Certified correlations of a spin-½ Heisenberg strip with three sites, one triangle and one hexagon per cell

Each cell n ∈ ℤ has spins aₙ, bₙ and cₙ of length ½ (ħ = 1), and

H = Σₙ [aₙ·bₙ + aₙ·aₙ₊₁ + aₙ·bₙ₊₁ + bₙ·cₙ₊₁ + cₙ·aₙ₊₂].

Bound the mean of O = bₙ·aₙ₊₁, averaged over n, in every ground state, and then other correlations.

Bounds, including those on probabilities, are rounded outwards (lower ones down, upper ones up). Widths and probabilities come from the printed bounds.

The spectrum of O runs from −0.75 to 0.25. A matrix-product state of bond dimension χ = 48 has energy at most U = −1.426 per cell. A ground state of H is a trial state for H + tΣₙO, so if that operator's energy is at least L(t), then t⟨O⟩ ≥ L(t) − U.

For t = 2, that operator is the sum of the translates of

K = a₂·b₂ + 0.75 a₁·a₂ + 0.25 a₂·a₃ + a₁·b₂ + b₁·c₂ + c₁·a₃ + 0.75 b₁·a₂ + 1.25 b₂·a₃.

The sectors of K begin at −2.609 for total spin ½, −1.940 for 3/2, −0.576 for 5/2 and 1.75 for 7/2. So ⟨O⟩ ≥ (−2.609 + 1.426)/2 ≥ −0.592.

Averaged over translations, any state's density matrix on the consecutive sites c₁, a₂, b₂, c₂, a₃, b₃, c₃, a₄, b₄, c₄, a₅ (written c₁…a₅) has equal marginals on its first and last eight spins. Minimizing the energy over all such matrices, at round values of t picked with hindsight from the optimization below, gives:

t | L(t) | ⟨O⟩
−5 | −2.463 | ≤ 0.208
−2 | −1.810 | ≤ 0.192
−1 | −1.648 | ≤ 0.222
0.5 | −1.585 | ≥ −0.318
1 | −1.634 | ≥ −0.208
2 | −1.888 | ≥ −0.231

With t optimized for each side, and shown rounded, the interval closes as follows. Each row rests on separate certificates, which are not printed. Widths are fractions of the operator's spectral range.

best cluster tried of each length, by L(0) | L(0) | best t (lower, upper) | ⟨O⟩ | width | time
a₁…a₃ | −2.25001 | 2.87, −18.2 | −0.385 to 0.246 | 63% | 0.1 s
a₁…b₃ | −2.25001 | 2.665, −9.1 | −0.351 to 0.242 | 59% | 0.2 s
b₁…a₄ | −1.75001 | 2.098, −4.5 | −0.305 to 0.222 | 53% | 0.3 s
a₁…a₄ | −1.650 | 1.69, −2.85 | −0.250 to 0.205 | 46% | 0.8 s
c₁…a₅ | −1.575 | 1.299, −2.09 | −0.199 to 0.192 | 39% | 3 s

Without any U, c₁…a₅ allows −0.75 to 0.25; with U = −0.74999 (χ = 1), −0.568 to 0.25; with U = −0.988 (χ = 2), −0.450 to 0.25; with U = −1.203 (χ = 4), −0.339 to 0.246; with U = −1.366 (χ = 8), −0.242 to 0.216.

The same method bounds other means. The last two columns, from the density matrix that gives L(0) and from the trial state, are uncertified.

operator | spectral range | proved on c₁…a₅ | width | at L(0) | trial state
aₙ·bₙ | 1 | −0.574 to 0.161 | 74% | −0.115 | −0.175
aₙ·aₙ₊₁ | 1 | −0.432 to 0.172 | 60% | −0.093 | −0.298
aₙ·bₙ₊₁ | 1 | −0.578 to 0.184 | 76% | −0.392 | −0.057
bₙ·cₙ₊₁ | 1 | −0.709 to −0.300 | 41% | −0.513 | −0.596
cₙ·aₙ₊₂ | 1 | −0.623 to −0.144 | 48% | −0.461 | −0.300
bₙ·cₙ | 1 | −0.285 to 0.196 | 48% | −0.027 | 0.050
cₙ·aₙ₊₁ | 1 | −0.248 to 0.215 | 46% | 0.033 | 0.108
aₙ·cₙ | 1 | −0.258 to 0.158 | 42% | −0.010 | −0.093
bₙ·aₙ₊₁ | 1 | −0.199 to 0.192 | 39% | 0.015 | 0.093

These averages over n have consequences. The spins bₙ and cₙ₊₁ are entangled for at least some n, as −0.3 < −0.25, the limit for separable states, and form a singlet with mean probability 55.0 to 95.9%. The signs of ⟨aₙ·bₙ⟩, ⟨aₙ·aₙ₊₁⟩, ⟨aₙ·bₙ₊₁⟩, ⟨bₙ·cₙ⟩, ⟨cₙ·aₙ₊₁⟩, ⟨aₙ·cₙ⟩ and ⟨bₙ·aₙ₊₁⟩ stay open.